A pentagon in the magnetic field B = 2.5

The vertices are (0, 0), (4, 1), (4, 3), (3, 4) and (1, 3). Bound the lowest eigenvalue λ₁ of the continuum (−i∇ − A)², with curl A = B and hard walls.

Bounds, including that on |A|, are rounded outwards (lower ones down, upper ones up). Percentages come from the printed bounds.

The flux is 2.5×10/2π = 3.98 quanta. Take A = B(0.1x − 0.5y + 0.6, 0.5x − 0.1y − 0.9).

corner | A/B | squared
(0, 0) | (0.6, −0.9) | 1.17
(4, 1) | (0.5, 1) | 1.25
(4, 3) | (−0.5, 0.8) | 0.89
(3, 4) | (−1.1, 0.2) | 1.25
(1, 3) | (−0.8, −0.7) | 1.13

So |A| ≤ 1.12B, and by the triangle inequality no √λₙ moves faster than 1.12 per unit of B. If the bound so carried for level n exceeds Ritz value n − 1, Lehmann–Goerisch restores tight lower bounds below n. Each step thus spends at least one level. At B = 0, where Lehmann–Goerisch starts the chain from Liu's bound on a higher level, 2.0665 ≤ λ₁ ≤ 2.0666. Each row carries one bound to the next field, checks it against the Ritz value below it, and encloses λ₁ there.

at the old B | new B | carried bound | Ritz | λ₁
λ₂₉ ≥ 43.05 | 0.02 | (√43.05 − 0.0224)² ≥ 42.75 | λ₂₈ ≤ 42.18 | 2.066 to 2.067
λ₂₆ ≥ 40.15 | 0.04 | (√40.15 − 0.0224)² ≥ 39.86 | λ₂₅ ≤ 37.72 | 2.066 to 2.067
λ₂₄ ≥ 37.19 | 0.08 | (√37.19 − 0.0448)² ≥ 36.64 | λ₂₃ ≤ 35.10 | 2.067 to 2.068
λ₂₂ ≥ 34.22 | 0.1 | (√34.22 − 0.0224)² ≥ 33.95 | λ₂₁ ≤ 33.31 | 2.068 to 2.069
λ₂₁ ≥ 32.86 | 0.2 | (√32.86 − 0.112)² ≥ 31.58 | λ₂₀ ≤ 30.93 | 2.072 to 2.073
λ₂₀ ≥ 30.61 | 0.22 | (√30.61 − 0.0224)² ≥ 30.36 | λ₁₉ ≤ 29.88 | 2.073 to 2.074
λ₁₈ ≥ 29.20 | 0.34 | (√29.20 − 0.1344)² ≥ 27.76 | λ₁₇ ≤ 27.21 | 2.084 to 2.085
λ₁₇ ≥ 27.05 | 0.46 | (√27.05 − 0.1344)² ≥ 25.67 | λ₁₆ ≤ 25.33 | 2.098 to 2.099
λ₁₆ ≥ 25.12 | 0.5 | (√25.12 − 0.0448)² ≥ 24.67 | λ₁₅ ≤ 24.27 | 2.104 to 2.105
λ₁₅ ≥ 24.15 | 0.6 | (√24.15 − 0.112)² ≥ 23.06 | λ₁₄ ≤ 22.82 | 2.121 to 2.122
λ₁₄ ≥ 22.66 | 0.7 | (√22.66 − 0.112)² ≥ 21.60 | λ₁₃ ≤ 21.43 | 2.140 to 2.141
λ₁₃ ≥ 21.30 | 0.8 | (√21.30 − 0.112)² ≥ 20.27 | λ₁₂ ≤ 20.07 | 2.163 to 2.164
λ₁₂ ≥ 19.97 | 0.96 | (√19.97 − 0.1792)² ≥ 18.40 | λ₁₁ ≤ 18.26 | 2.205 to 2.206
λ₁₁ ≥ 18.14 | 1.08 | (√18.14 − 0.1344)² ≥ 17.01 | λ₁₀ ≤ 16.78 | 2.242 to 2.243
λ₁₀ ≥ 16.73 | 1.16 | (√16.73 − 0.0896)² ≥ 16.00 | λ₉ ≤ 15.87 | 2.268 to 2.269
λ₉ ≥ 15.79 | 1.42 | (√15.79 − 0.2912)² ≥ 13.56 | λ₈ ≤ 13.49 | 2.367 to 2.368
λ₈ ≥ 13.42 | 1.5 | (√13.42 − 0.0896)² ≥ 12.77 | λ₇ ≤ 12.59 | 2.401 to 2.402
λ₇ ≥ 12.56 | 1.68 | (√12.56 − 0.2016)² ≥ 11.17 | λ₆ ≤ 11.06 | 2.483 to 2.484
λ₆ ≥ 11.02 | 1.96 | (√11.02 − 0.3136)² ≥ 9.036 | λ₅ ≤ 8.890 | 2.628 to 2.629
λ₅ ≥ 8.883 | 2.08 | (√8.883 − 0.1344)² ≥ 8.099 | λ₄ ≤ 8.043 | 2.695 to 2.696
λ₄ ≥ 8.008 | 2.44 | (√8.008 − 0.4032)² ≥ 5.888 | λ₃ ≤ 5.784 | 2.917 to 2.918
λ₃ ≥ 5.776 | 2.5 | (√5.776 − 0.0672)² ≥ 5.457 | λ₂ ≤ 4.046 | 2.95697 to 2.95703

After 22 steps with 491 quintic functions (5.7 s), 2.95697 ≤ λ₁ ≤ 2.95703, a width of 0.0067% of the magnetic shift, which is about 2.95703 − 2.0665 = 0.89053. Also 4.045 ≤ λ₂ ≤ 4.046. The Landau bound λ₁ ≥ B reaches 85% of λ₁, and the diamagnetic bound, which is the field-free 2.0665, reaches 70%. Uncertified, the field-free state has the position covariance C ≈ [0.360, 0.074; 0.074, 0.303], so its shift B² det C/tr C ≈ 0.977 in the best linear gauge is 1.10 times the true one.